Making a bootstrap see the offset charge of a loop of three Josephson junctions

Superconducting islands 1 and 2 and the ground, 0, are joined by the junctions 1–0, 1–2 (area 2, two pairs at a time, flux phase π) and 2–0. A junction of the default area, 1, has capacitance C and Josephson energy 0.25, in units of e²/2C. H = 4(n − g)ᵀc⁻¹(n − g) + V, where c is the capacitance matrix in units of C, nⱼ = −i ∂/∂φⱼ counts Cooper pairs, with no cut-off, the offset charges are g = (0.5, 0.75), and
  V = −0.25 cos φ₁ − 0.25 cos φ₂ + 0.5 cos(2φ₁ − 2φ₂).
Bound the ground energy E₀.

Bounds, including those on the charging energy, ε and the shift, are rounded outwards (lower ones down, upper ones up). Gaps and percentages come from the printed numbers.

Here c = [3, −2; −2, 3], so the charging energy at g = 0 is 2.4n₁² + 3.2n₁n₂ + 2.4n₂². With the offsets it is 2.4n₁² + 3.2n₁n₂ + 2.4n₂² − 4.8n₁ − 5.2n₂ + 3.15. With uⱼ = exp(iφⱼ), n − g has the same commutators as n, so squares alone can't prove more than the ground energy at g = 0. But charges are integers, which makes each of these products P nonnegative:
  n₁(n₁ − 1), n₂(n₂ − 1), (n₁ + n₂ − 1)(n₁ + n₂ − 2), (n₁ − n₂)(n₁ − n₂ + 1)

Subtracting
  0.7n₁(n₁ − 1) + 0.1n₂(n₂ − 1) + 0.6(n₁ + n₂ − 1)(n₁ + n₂ − 2)
leaves the charging energy 1.1n₁² + 2n₁n₂ + 1.7n₂² − 2.3n₁ − 3.3n₂ + 1.95, which is at least 0.2856 for all real n. Its offset can only raise the energy, so E₀ ≥ 0.2856 + min ε, where ε is the local energy of any exp F under 1.1n₁² + 2n₁n₂ + 1.7n₂² + V. Take
  F = 0.17 cos φ₁ + 0.13 cos φ₂ − 0.14 cos(2φ₁ − 2φ₂)
  ∂₁F = −0.17 sin φ₁ + 0.28 sin(2φ₁ − 2φ₂)
  ∂₂F = −0.13 sin φ₂ − 0.28 sin(2φ₁ − 2φ₂)
  ε = −0.06162 − 0.063 cos φ₁ − 0.029 cos φ₂ + 0.015895 cos 2φ₁ + 0.0221 cos(φ₁ + φ₂) − 0.0221 cos(φ₁ − φ₂) + 0.014365 cos 2φ₂ + 0.02548 cos(2φ₁ − φ₂) + 0.00476 cos(φ₁ − 2φ₂) + 0.052 cos(2φ₁ − 2φ₂) − 0.00476 cos(3φ₁ − 2φ₂) − 0.02548 cos(2φ₁ − 3φ₂) + 0.03136 cos(4φ₁ − 4φ₂)
A sum of squares proves ε ≥ −0.2, so E₀ ≥ 0.0856. On the charge states (0, 1), (0, 2), (1, 0), (1, 1), (2, −1),
  H = [0.35, −0.125, 0, −0.125, 0.25; −0.125, 2.35, 0, 0, 0; 0, 0, 0.75, −0.125, 0; −0.125, 0, −0.125, 1.15, 0; 0.25, 0, 0, 0, 4.35],
and the vector (1, 0.06, 0.04, 0.15, −0.06) gives E₀ ≤ 0.308.

Level L imposes ⟨O†O⟩ ≥ 0 on products of up to L of V's exponentials, or up to L − 1 and one charge, and ⟨O†PO⟩ ≥ 0 on products of up to L − 1. The duals are checked exactly. The gap is the distance to the best upper bound, relative to the shift E₀(g) − E₀(0) ≈ 0.336.

L | free moments | lower bound without P | with P | gap | seconds
1 | 23 | −0.13 | 0.08 | 0.63 | 0.03
2 | 138 | −0.0458 | 0.2880 | 0.0068 | 0.7

A trial state with all |nⱼ| ≤ 15 gives E₀ ≤ 0.2903. At g = 0, the last bound without P and a similar trial state put E₀(0) in [−0.0458, −0.0454], so the shift lies in [0.3334, 0.3361].

kept at level 2 (selected cases) | lower bound | part of the full gain
no P | −0.0458 | 0%
only ⟨P⟩ ≥ 0 | 0.2243 | 80.9%
only single islands' P | 0.2362 | 84.5%
only P = n₁(n₁ − 1) | 0.2285 | 82.2%
only P = n₂(n₂ − 1) | 0.0353 | 24.3%
only P = (n₁ + n₂ − 1)(n₁ + n₂ − 2) | 0.0737 | 35.8%
everything | 0.2880 | 100%

The last optimum without P has ⟨n⟩ = g, and its least ⟨P⟩ is ⟨n₁(n₁ − 1)⟩ = −0.23, which no integer charge allows.

As the first offset varies, with the products P shifted to follow it:

g₁ | E₀, from level 2 and a trial state
0 | [0.09780, 0.09835]
0.2 | [0.03808, 0.03861]
0.4 | [0.1613, 0.1625]
0.6 | [0.4364, 0.4446]
0.8 | [0.3275, 0.3296]